Weighted clusters for the SU(4) Heisenberg model on the J₁–J₂ kagome lattice, J = (1, 0.2)

SU(4) spins, each with four colours, sit on the infinite J₁–J₂ kagome lattice. Its 2D cell has three sites (A1 to A3), and A2(1,−1) is A2 shifted by (1,−1) cells. Each cell's twelve bonds form two symmetry classes:
class 1, J₁ = 1: A1–A2, A1–A2(1,−1), A1–A3, A1–A3(0,−1), A2–A3, A2–A3(−1,0) (first neighbours, making a connected net)
class 2, J₂ = 0.2: A1–A2(1,0), A1–A2(0,−1), A1–A3(−1,0), A1–A3(1,−1), A2–A3(0,−1), A2–A3(−1,1) (second neighbours, making separate nets)
H = Σ J Pᵢⱼ counts each bond once. Pᵢⱼ swaps two sites' colours. Bound the ground-state energy per site, e.

Bounds are rounded outwards (lower ones down, upper ones up), and a tiny safety margin can shift even round values. Gaps and percentages come from the printed numbers.

Let p₁, p₂ be the means of ⟨P⟩ over each class. Then e = 2p₁ + 0.4 p₂. The contents of Young diagrams with at most four rows show 4p₁ ≥ −3 on a four-arm star (A1, A2, A3, A3(0,−1), A2(1,−1)) and 4p₁ + 4p₂ ≥ −3 on an eight-arm star. Multiplying by 0.4 and 0.1 and summing gives e ≥ −1.5000.

Any state bounds e from above. These repeat a unit along the given cell vectors, perhaps with commuting or disjoint gates on top, so that interval arithmetic can evaluate them on the infinite lattice.
optimized unit | repeated by | e ≤
three unentangled spins | (1,0) (0,1) | 10⁻⁶
three 7-site clusters | (2,−3) (1,2) | −0.7845
three 7-site clusters joined by five 2-site gates | (2,−3) (1,2) | −0.8019

For Anderson's cluster bound, spread one cell's total couplings, 6 for p₁ and 1.2 for p₂, over the matching terms in a cluster, to make an operator W. Averaged over its symmetry copies, ⟨W⟩ = 3e in the ground state, so e ≥ λ/3 for its lowest eigenvalue λ. The weights can be tuned, and other terms added with weights that cancel over equivalent places, since neither changes that average. These are five of 38 clusters tried with tuned weights, each the best trade-off of bound and simplicity in its size range, except IV, picked as a weaker contrast:
I, A1 with four of its eight neighbours: A1, A2, A3, A3(0,−1), A2(1,−1)
II, a class-1 triangle with four of its twelve neighbours: A1, A2, A3, A1(0,1), A3(0,−1), A2(1,0), A2(1,−1)
III, A1 with seven of its eight neighbours: A1, A2, A3(0,−1), A2(1,−1), A3, A2(0,−1), A3(−1,0), A2(1,0)
IV, a square with four of its 15 neighbours: A1, A2, A1(0,1), A2(1,0), A3(1,0), A3(−1,0), A3(0,1), A3(0,−1)
V, A1 with its eight neighbours: A1, A2, A3, A3(0,−1), A2(1,−1), A2(1,0), A2(0,−1), A3(−1,0), A3(1,−1)

The table has certified lower bounds on e, with the number of free weights in brackets. The gap is from a row's best bound to the best trial state's energy, relative to 1.4019, that state's depth below the infinite-temperature energy 0.6.
cluster | sites | bonds by class | equal weights | tuned weights | added pair terms | added three-site terms | gap | seconds
I | 5 | 6+2 | −1.6667 | −1.6001 (1) | none free | none free | 57% | 0.1
II | 7 | 9+4 | −1.5916 | −1.3385 (5) | −1.3340 (6) | −1.3113 (12) | 36% | 0.5
III | 8 | 9+6 | −1.5150 | −1.3244 (13) | −1.3202 (21) | −1.2978 (58) | 35% | 1
IV | 8 | 6+6 | −2.2383 | −1.8286 (2) | none free | none free | 73% | 0.2
V | 9 | 10+8 | −1.4474 | −1.2987 (4) | −1.2954 (5) | not run | 35% | 0.7
On V, tuned weights close 23% of the gap from −1.4474 and added pair terms 0.51%. The 7 sites of II beat the 8 of IV by 0.5173.

Number the sites of V from 1 to 9. Each row's terms share its weight evenly.
for | terms | equal weight | mean in a ground state of that W | tuned weight
p₁ | 1–2, 1–3, 1–4, 1–5 | 2.4 | −0.549 | 4.75
p₁ | 2–3, 4–5 | 1.2 | −0.896 | 0.24
p₁ | 2–8, 3–6, 4–7, 5–9 | 2.4 | −0.804 | 1.01
p₂ | 1–6, 1–7, 1–8, 1–9 | 0.6 | 0.057 | 1.12
p₂ | 2–4, 3–5 | 0.3 | 0.178 | 0.03
p₂ | 6–9, 7–8 | 0.3 | −0.352 | 0.05
Equal weights let p₁ be −0.896 on 2–3 but −0.549 on the equivalent 1–2. Tuning gives these two terms the weights 0.12 and 1.2, and both means become −0.657 in a mixture of the tuned W's lowest states. For the Young diagrams [4,2,2,1], [3,3,2,1], [4,3,1,1], [3,2,2,2], [5,2,1,1], W's lowest levels are −3.8962, −3.8938, −3.8671, −3.8136, −3.6534, and no other sector goes below the least of them. With these rounded weights, interval Cholesky factorization proves W ≥ −3.8962, so e ≥ −1.2988. The table's −1.2987 comes from a separate certificate, with the weights tuned to seven decimals.

That optimum still tells apart operators that the lattice makes equivalent. Added terms equalize the set below.
added terms | mean beforehand | weight
P on 2–5, 3–4 | 0.062 | 0.286
P on 2–6, 3–8, 4–9, 5–7 | 0.005 | −0.286
The six earlier weights are now 3.76, 0.701, 1.539, 0.855, 0.305, 0.04. With this rounding, W ≥ −3.8864, so e ≥ −1.2955, a gain of 0.0033. The table's −1.2954 comes from a separate certificate, with the weights tuned to seven decimals.

The best lower bound is the table's entry for V with added pair terms, whose certificate isn't printed. So −1.2954 ≤ e ≤ −0.8019, which is 0.8019 to 1.2954 below the unentangled state's 0.
uncertified mean | optimum of cluster V | best trial state | difference × coefficient in e
p₁ | −0.6535 | −0.4378 | 0.4314
p₂ | 0.0292 | 0.1840 | 0.0619
The last column adds up to 0.4933, which differs from cluster V's gap of 0.4935 owing to rounding.

Retuning cluster III, without added terms, at other values of J₂ gives these bounds, beside its uncertified means:
J₂ | e ≥ | p₁ | p₂
−0.4 | −1.5686 | −0.47 | 0.78
−0.2 | −1.3996 | −0.66 | 0.19
0 | −1.3443 | −0.67 | 0.09
0.4 | −1.3491 | −0.63 | −0.12
0.6 | −1.4208 | −0.57 | −0.23
1 | −1.8132 | −0.16 | −0.75
Used as a trial state at another J₂, the original ground state has energy e + (2p₂)(J₂ − 0.2), which can't be below that row's bound. Since e ≤ −0.8019, J₂ = 1 gives p₂ ≥ (−1.8132 + 0.8019)/1.6 ≥ −0.633 and J₂ = −0.4 gives p₂ ≤ (−1.5686 + 0.8019)/(−1.2) ≤ 0.639.